Where are the electrons of Bi²⁸⁺?

The bismuth ion Bi²⁸⁺ has 55 electrons and a fixed nucleus, with H = Σᵢ(−½∇ᵢ² − 83/rᵢ) + W (continuum, nonrelativistic, atomic units), where W sums 1/rᵢⱼ over 1485 pairs. Let n count the electrons within R of the nucleus. Bound ⟨n⟩ in an exact ground state, of energy E, for R = 0.024, 0.084, 0.23, 0.45 and 0.68 bohr.

Bounds are rounded outwards (lower ones down, upper ones up). The gap and percentages come from the printed numbers.

The Hartree–Fock determinant [Kr] 4d¹⁰ 4f⁹ ⁶H° gives E ≤ −19733. So for any number t, a lower bound L on H + tn gives, in the ground state, t⟨n⟩ ≥ L − E ≥ L + 19733. Smearing the 55 electrons to Gaussians of width s lowers their repulsion, and their difference from a screening charge (charges q shaped like exp(−r²/a²)) has a positive Coulomb energy. Dropping that square gives Onsager's inequality W ≥ Σᵢu(rᵢ) − D, with u(r) = maxₛ[Σq erf(r/√(a² + s²))/r − 1/(√(2π)s)] and D = ΣΣqq′/√(π(a² + a′²)). That leaves independent electrons, whose lowest levels we add up. At t = 0, (q, a) = (1.6, 0.017), (6.3, 0.05), (15.4, 0.13), (31.3, 0.33) gives D ≤ 5873.49 (the unrounded sum of self-energies near 60.1, 317, 728, 1184 and cross terms near 215, 212, 171, 786, 667, 1533). At a few radii, with one term for each Gaussian and the smeared electron's self-energy last, adding the terms as rounded:

r | best s | u(r) | screened charge 83 − ru
0.01 | 0.012 | 81 + 137 + 133 + 107 − 33 = 425 | 78.8
0.02 | 0.015 | 63 + 130 + 132 + 107 − 27 = 405 | 74.9
0.05 | 0.024 | 31.5 + 100.5 + 125.4 + 105.9 − 16.6 = 346.7 | 65.7
0.1 | 0.038 | 16.0 + 61.5 + 108.4 + 103.2 − 10.5 = 278.6 | 55.1
0.2 | 0.064 | 8.0 + 31.5 + 73.1 + 93.9 − 6.2 = 200.3 | 42.9
0.5 | 0.15 | 3.20 + 12.60 + 30.79 + 59.40 − 2.66 = 103.33 | 31.3
1 | 0.39 | 1.60 + 6.30 + 15.39 + 31.12 − 1.02 = 53.39 | 29.6

Lower bounds on the filled levels of −½∇² − 83/r + u are 1s² −3036.97, 2s² −546.03, 2p⁶ −528.89, 3s² −157.66, 3p⁶ −149.28, 3d¹⁰ −133.32, 4s² −59.73, 4p⁶ −55.90, 4d¹⁰ −48.73, 4f⁹ −39.00, so E ≥ −14176.70 − 5873.49 ≥ −20051. That gap, 318 or 1.6% of the upper bound's size, gets divided by t, so t can't be small, while a large t distorts the atom.

The term tn is a barrier of radius R for t > 0, which bounds the count from below, and a well for t < 0, which bounds it from above. The screening is refitted each time. The table has the best t tried from a round series, and, if that gives information, a smaller and a larger one.

R | t | L | count
0.024 | 700 | −18731 | ≥ 1.4
0.024 | 1500 | −17389 | ≥ 1.5
0.024 | 3000 | −15450 | ≥ 1.4
0.024 | −700 | −21513 | ≤ 2.6
0.024 | −1500 | −23394 | ≤ 2.5
0.024 | −3000 | −27799 | ≤ 2.7
0.084 | 150 | −18612 | ≥ 7.4
0.084 | 300 | −17328 | ≥ 8.0
0.084 | 700 | −14920 | ≥ 6.8
0.084 | −150 | −21657 | ≤ 12.9
0.084 | −300 | −23467 | ≤ 12.5
0.084 | −700 | −29429 | ≤ 13.9
0.23 | 50 | −18697 | ≥ 20.7
0.23 | 100 | −17466 | ≥ 22.6
0.23 | 200 | −15675 | ≥ 20.2
0.23 | −30 | −20922 | ≤ 39.7
0.23 | −70 | −22172 | ≤ 34.9
0.23 | −150 | −25130 | ≤ 36.0
0.45 | 20 | −19169 | ≥ 28.2
0.45 | 50 | −18067 | ≥ 33.3
0.45 | 100 | −16541 | ≥ 31.9
0.45 | −100 | −25219 | ≤ 54.9
0.45 | −200 | −30630 | ≤ 54.5
0.45 | −500 | −47032 | ≤ 54.6
0.68 | 20 | −18992 | ≥ 37.0
0.68 | 50 | −17686 | ≥ 40.9
0.68 | 100 | −16149 | ≥ 35.8
0.68 | −700 | −58507 | ≤ 55.4 (no information)

For the barrier of height 100 and radius 0.23, (q, a) = (1.7, 0.018), (6.6, 0.052), (11.1, 0.14), (35.2, 0.37) gives D ≤ 5018.09 and, per electron, the lower bounds 1s² −2975.83, 2s² −478.21, 2p⁶ −462.53, 3s² −113.56, 3p⁶ −102.18, 3d¹⁰ −79.11, 4s² −51.49, 4p⁶ −47.64, 4d¹⁰ −40.81, 4f⁹ −37.34, so H + tn ≥ −12447.54 − 5018.09 ≥ −17466. Hence ⟨n⟩ ≥ (−17466 + 19733)/100 ≥ 22.6. Keeping the screening of t = 0 would give only 21.6.

For the well of depth 70 and radius 0.23, (q, a) = (1.6, 0.017), (6.1, 0.05), (22.2, 0.14), (25, 0.31) gives D ≤ 6620.80 and, per electron, the lower bounds 1s² −3082.17, 2s² −592.49, 2p⁶ −574.89, 3s² −197.50, 3p⁶ −190.95, 3d¹⁰ −178.23, 4s² −61.19, 4p⁶ −57.27, 4d¹⁰ −50.71, 4f⁹ −50.70, so H + tn ≥ −15551.06 − 6620.80 ≥ −22172. Hence ⟨n⟩ ≤ (−22172 + 19733)/(−70) ≤ 34.9. Keeping the screening of t = 0 would give only 35.9.

Taking the best rows, and that the count lies between 0 and 55:

R | subshells with ⟨r⟩ < R | determinant's count | certified count | enclosed charge 83 − ⟨n⟩
0.024 | 1s | 2.0 | 1.5 to 2.5 | 80.5 to 81.5
0.084 | 1s 2s 2p | 10.0 | 8.0 to 12.5 | 70.5 to 75.0
0.23 | 1s 2s 2p 3s 3p 3d | 27.9 | 22.6 to 34.9 | 48.1 to 60.4
0.45 | 1s 2s 2p 3s 3p 3d 4s 4p 4d 4f | 46.0 | 33.3 to 54.5 | 28.5 to 49.7
0.68 | 1s 2s 2p 3s 3p 3d 4s 4p 4d 4f | 54.0 | 40.9 to 55.0 | 28.0 to 42.1

The intervals span 50%, 45%, 44%, 46% and 26% of the determinant's counts. On average at most 14.1 electrons lie beyond 0.68 bohr.